Raising a lower bound with many small moment matrices: three empty orbitals and three lone pairs of BS⁺ at 3.10 Å

BS⁺, with its nuclei 3.10 Å apart along z. We keep 6 electrons in 6 localized RHF/cc-pVDZ orbitals, and freeze the other 14. Filled in the mean field: 1 = s(B), 2 = px(S), 3 = py(S). Empty: 4 = pz(B), 5 = px(B), 6 = py(B).

Let a_p and b_p remove an up and a down electron from orbital p, and E_pq = a_p†a_q + b_p†b_q. Then H = Σ h_pq E_pq + ½ Σ (pq|rs) (E_pq E_rs − δ_qr E_ps) is defined by these rounded integrals, with h_pq = h_qp and (pq|rs) = (qp|rs) = (rs|pq). Any others are set to zero. That can drop small repulsion integrals, apart from their mean field, which we add to h. With that and the rounding, this H is only a model of the active space. Energies are in millihartree.
h11 = −2061, h22 = −2187, h33 = −2187, h44 = −1820, h55 = −1778, h66 = −1778, h14 = −118, h25 = 39, h36 = 39
(11|11) = 498, (11|22) = 170, (11|33) = 170, (11|44) = 475, (11|55) = 468, (11|66) = 468, (22|22) = 469, (22|33) = 417, (22|44) = 174, (22|55) = 168, (22|66) = 167, (33|33) = 469, (33|44) = 174, (33|55) = 167, (33|66) = 168, (44|44) = 489, (44|55) = 433, (44|66) = 433, (55|55) = 476, (55|66) = 428, (66|66) = 476
(14|14) = 100, (15|15) = 97, (16|16) = 97, (23|23) = 26, (25|25) = 6, (36|36) = 6, (45|45) = 25, (46|46) = 25, (56|56) = 24
(11|14) = 5, (11|25) = 26, (11|36) = 26, (22|14) = 28, (22|25) = −32, (22|36) = −27, (33|14) = 28, (33|25) = −27, (33|36) = −32, (44|14) = −3, (44|25) = 23, (44|36) = 23, (55|25) = 27, (55|36) = 23, (66|25) = 23, (66|36) = 27
(12|15) = 9, (13|16) = 9, (15|24) = 2, (16|34) = 2, (23|26) = −3, (23|35) = −3, (24|45) = 2, (25|36) = 5, (26|56) = 2, (34|46) = 2, (35|56) = 2

E₀ is the lowest energy of this finite-basis H for 6 electrons with total spin 0. ⟨H⟩ is linear in the moments γ_pq = ⟨E_pq⟩ and Γ(pq|rs) = ⟨E_pq E_rs⟩ − δ_qr γ_ps, the spin-free one- and two-electron reduced density matrices (RDMs). As H is real, we can take the state to be real, with γ_pq = γ_qp and Γ(pq|rs) = Γ(rs|pq) = Γ(qp|sr). Minimizing ⟨H⟩ over all values of the moments that meet a chosen set of necessary conditions is a semidefinite program, and gives a lower bound (the variational 2-RDM method, or bootstrap).

Our operators are the excitations E_pq, the triplet excitations M_pq = √6 b_p†a_q, the singlet pairs S_pq = b_q a_p + b_p a_q, the triplet pairs T_pq = √6 a_q a_p, the hole pairs S† and T†, and c_p = √2 a_p and c†. The square roots only clear fractions. Averaging a state over all directions of its spin leaves γ and Γ unchanged, so we always do so, for trial states too. Then γ and Γ determine the averages of our operators' products. Normal ordering gives
⟨E_pq†E_rs⟩ = δ_pr γ_qs + Γ(qp|rs)
⟨M_pq†M_rs⟩ = 3δ_pr γ_qs − Γ(qp|rs) − 2Γ(qs|rp)

The N-representability conditions that we impose are:
- Sum rules, two for the number of electrons and one for the total spin: Σ γ_pp = 6, Σ_r Γ(pq|rr) = 5γ_pq and Σ_r Γ(pr|rq) = −γ_pq.
- Box bounds: 0 ≤ γ_pp ≤ 2, 0 ≤ Γ(pp|qq) ≤ 4, and any other γ is within ±1 and Γ within ±2.
- ⟨A†A⟩ ≥ 0 for each single operator A above.
- The square O†O has ⟨O†O⟩ ≥ 0 for every real combination O of the operators in a chosen basis, so that their moment matrix ⟨A†B⟩ is positive semidefinite. It has a block for each type of operator, and the constant 1 counts as type E. Complete blocks give the P (S, T), Q (S†, T†) and G (E, M) conditions.

This H is small enough to diagonalize, so we do that first. To make a trial state, we take the main kets of the exact lowest state, and optimize and round their amplitudes. This trial state, which we don't normalize, gives an upper bound. In its kets, pq creates the singlet pair a_p†b_q† + a_q†b_p†, and pp creates a_p†b_p†.
ψ = 200|11 22 33⟩ − 33|22 33 44⟩ − 32|22 33 55⟩ − 32|22 33 66⟩ − |11 22 66⟩ − |11 25 36⟩ − |11 33 55⟩
Its energy is U ≈ −8505.698, and its correlation energy, counted from its first ket, is 48. The orbitals hold 1.85, 2.00, 2.00, 0.05, 0.05 and 0.05 electrons. By the gap we mean U minus the lower bound, and by a gain or loss a rise or fall of the lower bound. We also solve with complete blocks beforehand, and use that bound and E₀ to judge our progress and decide when to stop.

We start with these operators in the basis:
Complete blocks: S, S†, T, T†
The bound is then −8511.85.

Small matrices are cheaper than large ones, so instead of enlarging that basis we now choose small sets of operators of one type, and require each set's own moment matrix to be positive semidefinite. Sets may overlap. A step can start a new set, extend one, or merge two, and its cost is the number of new entries below the diagonal. At each step we look for moves that would rule out the current minimizer, and shortlist them by cheap estimates that use ψ. We try each candidate by solving again, and keep the one that gains most for its cost. Those that we show or work through are picked afterwards: the best of each sort of move, and a random sample of the others. Choices are made before rounding, and ties or very near ties are broken arbitrarily. Gains, losses and computed bounds follow from the rounded gaps, so a very small gain or loss shows as zero. Moments, matrix entries, weights and other diagnostics are each rounded from unrounded values, so they can disagree in the last digits, or show as zero when small. Numbers are computed in floating point unless they are called proved. Proved bounds are rounded outwards, and the windows between them come from the printed numbers, as do percentages. By the minimizer we mean the optimal moments, taken near their analytic centre if they aren't unique.

Step 1, showing only what we keep:
step | gap | choice | cost | gain
1 | 6.15 | start {M11, M25} | 1 | 0.53

The dual solution is a certificate: it writes ⟨H⟩ as the bound plus nonnegative terms, such as weighted squares. A term's slack is its value in ψ, so the slacks add up to the gap and show where the bound, or ψ, falls short. In a tight certificate, an operator's square can therefore have a large weight only if the operator nearly annihilates ψ. A certificate's split into squares isn't unique, so squares that we quote in different places can come from different splits.

Step 2. The gap is 5.62. We try 20 candidates, and show 6.
Slack in each block or other part of the certificate, leaving out any that rounds to zero: S 0.8, S† 4.1, T 0.3, T† 0.4.
Terms with most slack, taking at most one from each block: the square of S11† + 0.18 S44† + 0.17 S55† + 0.17 S66† + … with weight 111 has 4.1.
candidate | a violated O | ⟨O†O⟩ | in ψ | cost | gain
add M36 to {M11, M25} | M11 − M36 | −0.21 | <0.001 | 2 | 0.59
start {E15, E24, E51} | E15 + 0.9 E24 + 0.3 E51 | −0.078 | 0.036 | 3 | 0.18
start {E34, E61} | E34 + 0.1 E61 | −0.016 | 0.019 | 1 | 0.01
start {E45, E54} | E45 − E54 | −0.012 | 0.0002 | 1 | 0.06
start {M11, M36} | M11 − M36 | −0.21 | <0.001 | 1 | 0.55
start {M11, M66} | M11 − 0.7 M66 | −0.019 | 0.0001 | 1 | 0.16
We start {M11, M36}.

Step 3. The gap is 5.07. We try 20 candidates, and show 8.
The minimizer has Γ(16|34) = −0.17 (0.00 in ψ; coefficient 4 in ⟨H⟩, counting every term with this moment), Γ(16|43) = −0.025 (0.000 in ψ; coefficient 4 in ⟨H⟩), γ11 = 1.82, γ44 = 0.07, γ66 = 0.07, Γ(16|16) = −0.35, Γ(16|61) = 0.00 and Γ(34|43) = −0.06. For O = E16 + E34 + 0.3 E61,
⟨O†O⟩ = [γ66 + Γ(16|61)] + [γ44 + Γ(34|43)] + 0.09[γ11 + Γ(16|61)] + 2Γ(16|43) + 0.6Γ(16|16) + 0.6Γ(16|34) = 0.070 + 0.010 + 0.164 − 0.050 − 0.210 − 0.102 = −0.118, against 0.036 in ψ.
candidate | a violated O | ⟨O†O⟩ | in ψ | cost | gain
merge {M11, M25} and {M11, M36} | M25 + M36 | −0.038 | 0.0003 | 1 | 0.04
add M44 to {M11, M25} | M11 − M44 | −0.022 | 0 | 2 | 0.06
start {E15, E24, E51} | E15 + E24 + 0.3 E51 | −0.12 | 0.036 | 3 | 0.21
start {E16, E34, E61} | E16 + E34 + 0.3 E61 | −0.12 | 0.036 | 3 | 0.21
start {E45, E54} | E45 − E54 | −0.017 | 0.0002 | 1 | 0.11
start {M14, M36, M41} | M14 + 0.8 M36 − 0.2 M41 | −0.067 | 0.0069 | 3 | 0.06
start {M25, M36} | M25 + M36 | −0.038 | 0.0003 | 1 | 0.01
start {M26, M35} | M26 + M35 | −0.038 | 0.0003 | 1 | 0.02
We start {E45, E54}.

Step 4. The gap is 4.96. We try 20 candidates, and show 9.
candidate | a violated O | ⟨O†O⟩ | in ψ | cost | gain
merge {M11, M25} and {M11, M36} | M25 + 0.7 M36 | −0.033 | 0.0002 | 1 | 0.02
add M44 to {M11, M25} | M11 − M44 | −0.031 | 0 | 2 | 0.04
add M44 to {M11, M36} | M11 − M44 | −0.031 | 0 | 2 | 0.06
start {E16, E61} | E16 + 0.2 E61 | −0.0085 | 0.0030 | 1 | 0.02
start {E46, E64} | E46 − E64 | −0.021 | 0.0002 | 1 | 0.11
start {M14, M25, M41} | M14 + 0.9 M25 − 0.2 M41 | −0.083 | 0.0070 | 3 | 0.06
start {M22, M66} | M66 + 0.6 M22 | −0.023 | 0.0004 | 1 | 0.01
start {M25, M36} | M25 + 0.7 M36 | −0.033 | 0.0002 | 1 | 0.01
start {M26, M35} | M26 + M35 | −0.045 | 0.0003 | 1 | 0.01
We start {E46, E64}.

Step 5. The gap is 4.85. We try 18 candidates, and show 7.
The minimizer has Γ(13|46) = 0.04 (0.00 in ψ; coefficient 0 in ⟨H⟩) and Γ(16|16) = −0.35 (−0.30 in ψ; coefficient 97 in ⟨H⟩). For A = M16, B = M34 and C = M61,
⟨A†A⟩ = 3γ66 − 2Γ(11|66) − Γ(16|61) = 0.195
⟨A†B⟩ = −2Γ(13|46) − Γ(16|43) = −0.041, ⟨B†B⟩ = 3γ44 − 2Γ(33|44) − Γ(34|43) = 0.02
⟨A†C⟩ = −3Γ(16|16) = 1.04, ⟨B†C⟩ = −2Γ(14|36) − Γ(16|34) = 0.00, ⟨C†C⟩ = 3γ11 − 2Γ(11|66) − Γ(16|61) = 5.47
So O = A + 0.8B − 0.2C has ⟨O†O⟩ = −0.055, against 0.0089 in ψ.
candidate | a violated O | ⟨O†O⟩ | in ψ | cost | gain
merge {M11, M25} and {M11, M36} | M25 + M36 | −0.059 | 0.0003 | 1 | 0.03
add M44 to {M11, M25} | M11 − 0.8 M44 | −0.043 | 0 | 2 | 0.13
start {E14, E41} | E14 + 0.2 E41 | −0.029 | 0.0023 | 1 | 0.09
start {E16, E34, E61} | E16 + 0.9 E34 + 0.2 E61 | −0.11 | 0.003 | 3 | 0.21
start {M11, M44} | M11 − 0.8 M44 | −0.043 | 0 | 1 | 0.10
start {M14, M36, M41} | M14 + 0.8 M36 − 0.2 M41 | −0.076 | 0.0069 | 3 | 0.05
start {M16, M34, M61} | M16 + 0.8 M34 − 0.2 M61 | −0.055 | 0.0089 | 3 | 0.06
We start {M11, M44}.

Step 6. The gap is 4.75. We try 21 candidates, and show 5.
The minimizer has Γ(15|24) = −0.14 (0.00 in ψ; coefficient 4 in ⟨H⟩), Γ(15|15) = −0.344 (−0.30 in ψ; coefficient 97 in ⟨H⟩), Γ(15|51) = −0.013 (0.000 in ψ; coefficient 97 in ⟨H⟩), γ11 = 1.82, γ22 = 1.99, γ55 = 0.065, Γ(15|42) = −0.02 and Γ(24|42) = −0.07. For O = E15 + 0.2 E51 + 0.1 E42,
⟨O†O⟩ = [γ55 + Γ(15|51)] + 0.04[γ11 + Γ(15|51)] + 0.01[γ22 + Γ(24|42)] + 0.4Γ(15|15) + 0.2Γ(15|24) + 0.04Γ(15|42) = 0.052 + 0.072 + 0.019 − 0.138 − 0.028 − 0.001 = −0.024, against 0.022 in ψ.
candidate | a violated O | ⟨O†O⟩ | in ψ | cost | gain
merge {M11, M25} and {M11, M36} | M25 + M36 | −0.030 | 0.0003 | 1 | 0.05
add M55 to {M11, M25} | M55 − 0.9 M11 | −0.022 | 0.0003 | 2 | 0.03
add M66 to {M11, M25} | M66 − 0.9 M11 | −0.022 | 0.0003 | 2 | 0.03
start {E15, E24, E51} | E15 + 0.9 E24 + 0.3 E51 | −0.093 | 0.036 | 3 | 0.23
start {E15, E42, E51} | E15 + 0.2 E51 + 0.1 E42 | −0.024 | 0.022 | 3 | 0.27
We start {E15, E42, E51}.

Step 7. The gap is 4.48. We try 19 candidates, and show 8.
The minimizer has Γ(16|61) = −0.032 (0.000 in ψ; coefficient 97 in ⟨H⟩), Γ(16|16) = −0.34 (−0.30 in ψ; coefficient 97 in ⟨H⟩), γ11 = 1.83 and γ66 = 0.066. For O = E16 + 0.2 E61,
⟨O†O⟩ = [γ66 + Γ(16|61)] + 0.04[γ11 + Γ(16|61)] + 0.4Γ(16|16) = 0.034 + 0.072 − 0.136 = −0.030, against 0.0030 in ψ.
candidate | a violated O | ⟨O†O⟩ | in ψ | cost | gain
merge {M11, M25} and {M11, M36} | M25 + 0.6 M36 | −0.027 | 0.0002 | 1 | 0.03
add M66 to {M11, M36} | M11 − 0.9 M66 | −0.052 | 0.0002 | 2 | 0.58
add M33 to {M11, M44} | M11 + 0.5 M33 | −0.023 | 0.0001 | 2 | 0.03
add M66 to {M11, M44} | M11 − 0.9 M66 | −0.052 | 0.0002 | 2 | 0.81
start {E16, E43, E61} | E16 + 0.2 E61 + 0.1 E43 | −0.040 | 0.022 | 3 | 1.41
start {E16, E61} | E16 + 0.2 E61 | −0.030 | 0.0030 | 1 | 0.88
start {M11, M66} | M11 − 0.9 M66 | −0.052 | 0.0002 | 1 | 0.56
start {M16, M34, M61} | M16 + 0.6 M34 − 0.2 M61 | −0.058 | 0.0089 | 3 | 0.24
We start {E16, E61}.

Step 8. The gap is 3.60. We try 20 candidates, and show 7.
Slack by part: E 0.21, S 0.49, S† 2.47, T 0.38, T† 0.05.
Terms with most slack: the square of S11† + 0.17 S44† + 0.16 S66† + 0.16 S55† + … with weight 76 has 2.4.
The minimizer has Γ(16|43) = −0.032 (0.000 in ψ; coefficient 4 in ⟨H⟩) and Γ(44|66) = 0.017 (0.000 in ψ). For A = M31, B = M46 and C = M64,
⟨A†A⟩ = 3γ11 − 2Γ(11|33) − Γ(13|31) = 0
⟨A†B⟩ = −Γ(13|46) − 2Γ(16|43) = 0.037, ⟨B†B⟩ = 3γ66 − 2Γ(44|66) − Γ(46|64) = 0.15
⟨A†C⟩ = −Γ(13|64) − 2Γ(14|63) = 0.001, ⟨B†C⟩ = −3Γ(46|46) = −0.180, ⟨C†C⟩ = 3γ44 − 2Γ(44|66) − Γ(46|64) = 0.17
So O = A − B − 0.9C has ⟨O†O⟩ = −0.11, against 0.002 in ψ.
candidate | a violated O | ⟨O†O⟩ | in ψ | cost | gain
merge {M11, M36} and {M11, M44} | M11 − 0.7 M44 − 0.6 M36 | −0.018 | 0.0001 | 1 | 0.05
add E34 to {E16, E61} | E34 + 0.9 E16 + 0.3 E61 | −0.15 | 0.045 | 2 | 0.32
add E43 to {E16, E61} | E16 + 0.2 E61 + 0.1 E43 | −0.030 | 0.022 | 2 | 0.53
add M36 to {M11, M25} | M25 + 0.7 M36 | −0.025 | 0.0002 | 2 | 0.03
add M41 to {M11, M36} | M36 − 0.8 M11 − 0.07 M41 | −0.021 | 0.027 | 2 | 0.07
start {E14, E41} | E14 + 0.2 E41 | −0.010 | 0.0023 | 1 | 0.30
start {M31, M46, M64} | M31 − M46 − 0.9 M64 | −0.11 | 0.002 | 3 | 0.11
We start {E14, E41}.

Step 9. The gap is 3.30. We try 20 candidates, and show 7.
The minimizer has Γ(22|55) = 0.117 (0.095 in ψ) and Γ(23|65) = 0.012 (0.000 in ψ; coefficient 0 in ⟨H⟩). For A = M25 and B = M36,
⟨A†A⟩ = 3γ55 − 2Γ(22|55) − Γ(25|52) = 0.014
⟨A†B⟩ = −2Γ(23|65) − Γ(25|63) = −0.037, ⟨B†B⟩ = 3γ66 − 2Γ(33|66) − Γ(36|63) = 0.043
So O = A + 0.7B has ⟨O†O⟩ = −0.017, against 0.0002 in ψ.
candidate | a violated O | ⟨O†O⟩ | in ψ | cost | gain
merge {M11, M25} and {M11, M36} | M25 + 0.7 M36 | −0.017 | 0.0002 | 1 | 0.04
add E34 to {E16, E61} | E34 + 0.9 E16 + 0.3 E61 | −0.12 | 0.045 | 2 | 0.31
add E43 to {E16, E61} | E16 + 0.2 E61 + 0.1 E43 | −0.027 | 0.022 | 2 | 0.46
start {E34, E61} | E34 + 0.1 E61 | −0.014 | 0.019 | 1 | 0.01
start {E56, E65} | E56 − E65 | −0.023 | 0.0002 | 1 | 0.05
start {M25, M66} | M66 + 0.7 M25 | −0.019 | 0.0003 | 1 | 0.00
start {M26, M35} | M26 + M35 | −0.025 | 0.0003 | 1 | 0.00
We add E43 to {E16, E61}.

Step 10. The gap is 2.836. We try 19 candidates, and show 8.
candidate | a violated O | ⟨O†O⟩ | in ψ | cost | gain
merge {M11, M25} and {M11, M36} | M11 − 0.8 M25 − 0.8 M36 | −0.022 | 0.0002 | 1 | 0.028
add E24 to {E15, E42, E51} | E15 + E24 + 0.2 E51 | −0.027 | 0.0030 | 3 | 0.044
add E25 to {E14, E41} | E14 − 0.9 E25 + 0.2 E41 | −0.036 | 0.0025 | 2 | 0.034
add E52 to {E14, E41} | E14 + 0.2 E41 − 0.06 E52 | −0.0053 | 0.0093 | 2 | 0.047
start {E16, E34, E61} | E16 + E34 + 0.2 E61 | −0.027 | 0.0030 | 3 | 0.034
start {E56, E65} | E56 − E65 | −0.042 | 0.0002 | 1 | 0.200
start {M22, M66} | M66 + 0.7 M22 | −0.018 | 0.0004 | 1 | 0.009
start {M33, M55, M66} | M55 − 0.7 M66 + 0.5 M33 | −0.042 | 0.0007 | 3 | 0.066
We start {E56, E65}.

Step 11. The gap is 2.636. We try 19 candidates, and show 7.
Slack by part: E 0.31, S 0.24, S† 1.95, T 0.07, T† 0.07.
Terms with most slack: the square of S11† + 0.16 S44† − 0.16 S14† + 0.16 S55† + … with weight 60 has 1.9.
candidate | a violated O | ⟨O†O⟩ | in ψ | cost | gain
merge {M11, M25} and {M11, M36} | M25 + M36 | −0.047 | 0.0003 | 1 | 0.044
add E31 to {E46, E64} | E31 − 0.9 E46 + 0.9 E64 | −0.042 | 0.0003 | 2 | 0.015
add E52 to {E14, E41} | E14 + 0.2 E41 − 0.1 E52 | −0.014 | 0.022 | 2 | 0.084
add E63 to {E14, E41} | E14 + 0.2 E41 − 0.1 E63 | −0.014 | 0.022 | 2 | 0.084
add E66 to {E14, E41} | E14 + 0.18 E41 − 0.1 E66 | −0.0018 | 0.0014 | 2 | 0.057
add E34 to {E16, E43, E61} | E16 + 0.9 E34 + 0.2 E61 | −0.039 | 0.0030 | 3 | 0.067
start {E15, E24, E51} | E15 + 0.9 E24 + 0.2 E51 | −0.039 | 0.0030 | 3 | 0.051
We merge {M11, M25} and {M11, M36}.

Step 12. The gap is 2.592. We try 22 candidates, and show 7.
The minimizer has Γ(15|42) = −0.019 (0.000 in ψ; coefficient 4 in ⟨H⟩), Γ(15|24) = −0.05 (0.00 in ψ; coefficient 4 in ⟨H⟩), γ11 = 1.85, γ44 = 0.064, γ55 = 0.064, Γ(15|15) = −0.315, Γ(15|51) = −0.008 and Γ(24|42) = −0.053. For O = E15 + 0.9 E24 + 0.2 E51,
⟨O†O⟩ = [γ55 + Γ(15|51)] + 0.81[γ44 + Γ(24|42)] + 0.04[γ11 + Γ(15|51)] + 1.8Γ(15|42) + 0.4Γ(15|15) + 0.36Γ(15|24) = 0.056 + 0.009 + 0.074 − 0.034 − 0.126 − 0.018 = −0.039, against 0.0030 in ψ.
candidate | a violated O | ⟨O†O⟩ | in ψ | cost | gain
add E24 to {E15, E42, E51} | E15 + 0.9 E24 + 0.2 E51 | −0.039 | 0.0030 | 3 | 0.068
add E52 to {E14, E41} | E14 + 0.2 E41 − 0.1 E52 | −0.013 | 0.022 | 2 | 0.080
add E34 to {E16, E43, E61} | E16 + 0.9 E34 + 0.2 E61 | −0.039 | 0.0030 | 3 | 0.068
add E32 to {E56, E65} | E56 − 0.9 E32 − 0.9 E65 | −0.042 | 0.0006 | 2 | 0.015
start {E15, E24, E51} | E15 + 0.9 E24 + 0.2 E51 | −0.039 | 0.0030 | 3 | 0.052
start {M11, M14, M41} | M11 + 0.9 M14 − 0.17 M41 | −0.031 | 0.0026 | 3 | 0.088
start {M36, M44} | M44 − 0.6 M36 | −0.013 | 0.0001 | 1 | 0.003
We add E52 to {E14, E41}.

Steps 13 to 26, showing only what we keep:
step | gap | choice | cost | gain
13 | 2.512 | add E63 to {E14, E41, E52} | 3 | 0.119
14 | 2.393 | start {M11, M14, M41} | 3 | 0.095
15 | 2.298 | add E24 to {E15, E42, E51} | 3 | 0.068
16 | 2.230 | add E34 to {E16, E43, E61} | 3 | 0.083
17 | 2.147 | add E15 to {E45, E54} | 2 | 0.022
18 | 2.125 | add E46 to {E16, E34, E43, E61} | 4 | 0.099
19 | 2.026 | add E51 to {E15, E45, E54} | 3 | 0.191
20 | 1.835 | add E66 to {E14, E41, E52, E63} | 4 | 0.076
21 | 1.759 | start {M21, M24} | 1 | 0.031
22 | 1.728 | start {M31, M34} | 1 | 0.089
23 | 1.639 | merge {E46, E64} and {E16, E34, E43, E46, E61} | 4 | 0.105
24 | 1.534 | start {M44, M66} | 1 | 0.014
25 | 1.520 | add E53 to {E56, E65} | 2 | 0.021
26 | 1.499 | start {E25, E36} | 1 | 0.008

We stop here to keep the program small. We end with 12 sets and 51 entries, for which the bound is −8507.189 and the gap is 1.491:
set | loss if removed
E15, E24, E42, E51 | 0.623
E15, E45, E51, E54 | 1.482
E14, E41, E52, E63, E66 | 0.998
E16, E34, E43, E46, E61, E64 | 2.93
E53, E56, E65 | 1.017
E25, E36 | 0.008
M11, M44 | 0.000
M11, M25, M36 | 1.144
M11, M14, M41 | 0.031
M21, M24 | 0.158
M31, M34 | 0.125
M44, M66 | 0.014
Merging all the sets of each type would take 286 entries and leave a gap of 1.436.

Completing every block, which gives all of P, Q and G, would leave a gap of 0.915. Adding the T1 and T2 conditions as well, ⟨O†O + OO†⟩ ≥ 0 for every cubic O, would leave 0.094.

The sum-of-squares certificate for the conditions that we chose, rounded to rational numbers and verified in exact arithmetic, proves E₀ ≥ −8507.189. These are some of its main squares:
weight | operator | slack
98 | E14 + 0.17 E41 − 0.03 E66 + … | 0.02
91 | E16 + 0.25 E46 − 0.19 E64 + 0.17 E61 + … | 0.07
69 | E15 + 0.17 E51 + 0.03 E24 + … | 0.05
36 | S11† + 0.16 S44† + 0.15 S55† + 0.15 S66† + … | 1.06
27 | S66 + 0.76 S44 + 0.59 S55 + 0.4 S11 + … | 0.04
15 | S55 + 0.65 S44 + 0.28 S11 + … | 0.01
To see why E14 and E41 go together, note that E14|22 33 44⟩ = E41|11 22 33⟩. These kets have amplitudes −33 and 200 in ψ, so they cancel in E14 + 0.17 E41. Its square averages to 0.00005 in ψ, against 0.050 for E14 alone.
Note that E16|22 33 66⟩ = E61|11 22 33⟩. These kets have amplitudes −32 and 200 in ψ, so they cancel in E16 + 0.16 E61. Its square averages to less than 0.00001 in ψ, against 0.047 for E16 alone.
Note that E15|22 33 55⟩ = E51|11 22 33⟩. These kets have amplitudes −32 and 200 in ψ, so they cancel in E15 + 0.16 E51. Its square averages to less than 0.00001 in ψ, against 0.047 for E15 alone.

With the trial state, we have proved −8507.189 ≤ E₀ ≤ −8505.698, a window of 1.491, or 3.1% of ψ's correlation energy. Our earlier diagonalization gave E₀ ≈ −8505.790, so the lower bound is off by 1.399 and the upper by 0.092.